Zero-point energy of HBF with the exact kinetic energy

In HBF, let ρ₁ and ρ₂ be the vectors from the central B to H and F, in units of 1.202 and 1.305 Å, and θ the angle between them. Put uᵢ = 1/|ρᵢ|, zᵢ = 1 − uᵢ and d = cos θ + 0.515. With the commonest isotopes and the centre of mass removed, in cm⁻¹,

H = −11.58∇₁² − 0.521∇₂² − (1.029∇₁ + 0.9482∇₂)² + V₁ + V₂ + (11.58u₁² + 0.521u₂²)(2000d² − 700d³) + W,
V₁ = 125000z₁² − 6000z₁³ + 10000z₁⁶,
V₂ = 311000z₂² − 302000z₂³ + 5000000z₂⁶,
W = 20000z₁z₂ − 6200z₁u₁d − 14000z₂u₁d.

The potential was fitted to B3LYP/def2-TZVPP gradients near equilibrium, except for the sixth powers, which were added to keep each Vᵢ above most of its quadratic term. The rounded numbers define H. Bound the lowest of its levels E₀ ≤ E₁ ≤ … with zero angular momentum. All claims are about this model, not about experiment.

Bounds, including any figure marked "at least", are rounded outwards (lower ones down, upper ones up), and the coefficients of inequalities in the safe direction. Gaps and percentages come from the printed bounds.

Three steps lead to a solvable operator below H. The term with the sum of gradients is the central B atom's kinetic energy, which is nonnegative and is dropped. By Sturm's theorem V₁ ≥ 122000z₁² and V₂ ≥ 255000z₂². And completing squares, 20000z₁z₂ ≥ −3830z₁² − 26200z₂², −6200z₁u₁d ≥ −4750z₁² − 175·11.58u₁²d² and −14000z₂u₁d ≥ −24200z₂² − 175·11.58u₁²d²; the bend on the other bond is lowered by the same 350d², to match.

At zero angular momentum ψ depends only on the lengths ρᵢ and on c = cos θ, and on ρ₁ρ₂ψ each −∇ᵢ² acts as −∂²/∂ρᵢ² + uᵢ²L², with L² = −∂_c(1 − c²)∂_c. What is left therefore separates, since both bonds see the same angular operator L² + 1650d² − 700d³. Its lowest levels λ are at least 33.74 and 101.34, as found in Legendre polynomials with the potential among high degrees replaced by its minimum.

Each bond is then a Kratzer problem k(−∂²/∂ρ² + λu²) + Dz², with levels D(1 − g/n²) for g = D/k and n = v + ½ + √(g + λ + ¼), v = 0, 1, …. For B–H, k = 11.58 and D = 122000 − 3830 − 4750 = 113420, so g ≈ 9794.47 and the lowest has n − √g ≈ 0.671575 and an energy of at least 1523.77. For B–F, k = 0.521 and D = 255000 − 26200 − 24200 = 204600, so g ≈ 392706 and the lowest has n − √g ≈ 0.527119 and an energy of at least 343.76. Adding the two bonds' energies at the same λ, for quanta (v₁, v₂, angular), gives E₀ ≥ 1867.53 from (0, 0, 0), E₁ ≥ 2517.31 from (0, 1, 0), E₂ ≥ 2663.2 from (0, 0, 1) and E₃ ≥ 3164 from (0, 2, 0) (100 ms).

That bound on E₀ is 520 under the best upper bound below, or 22% of E₀. In the best trial state below (uncertified), the central atom's kinetic energy accounts for 288 of it, the lowered stretching curves for 73 and the cross terms for 131; the other 28 is gained by relaxing the state.

Temple's inequality needs a bound on E₁ above E₀ ≈ 2387.5, and 2517.31 leaves a margin of only 130. Call the separable operator H₀. The levels of H₀ + t(H − H₀) rise with t, so a lower bound at one t holds at all larger t, and for H. If at some t a level's Ritz value is under the known bound on the next, Lehmann's method bounds that level and all lower ones from below. Starting from the separable state (0, 0, 1), with 520 functions (29 s):

t | known | Ritz value of the level beneath, at this t | new bounds
0.08 | E₂ ≥ 2663.2 | 2618.9 | E₁ ≥ 2618

Now take ρ₁^99.4 exp(−99ρ₁) ρ₂^468.8 exp(−468ρ₂) (1 − cos θ)^26(1 + cos θ)^8 times a polynomial in ρ₁, ρ₂ and cos θ. All integrals are rational multiples of its norm (4.3 s). The Ritz energy ε is an upper bound, and with E₁ ≥ 2618 and the variance σ², Temple's lower bound is ε − σ²/(2618 − ε), provided that the denominator is positive.

degree | functions | ε | σ² | Temple's bound | gap/E₀
0 | 1 | 2410 | 62620 | 2108 | 13%
2 | 10 | 2391 | 9669 | 2347 | 1.8%
4 | 35 | 2387.9 | 1976 | 2379.2 | 0.36%
6 | 84 | 2387.6 | 674.9 | 2384.6 | 0.13%
8 | 165 | 2387.5 | 275.5 | 2386.2 | 0.054%
10 | 286 | 2387.46 | 127.1 | 2386.90 | 0.023%

So 2386.90 ≤ E₀ ≤ 2387.46 for HBF. The harmonic frequencies of this H are 2508.7, 1322.4 and 1008.5, and half their sum, 2419.8, is too high by at least 32. The best state has ⟨z₁⟩ = 0.0137, ⟨z₂⟩ = 0.00338 and ⟨d⟩ = 0.0014, uncertified.

Gaps and ratios use the printed bounds unless stated. Intermediate decimals and uncertified values are each rounded from full precision. The final lower bound is the row of degree 10.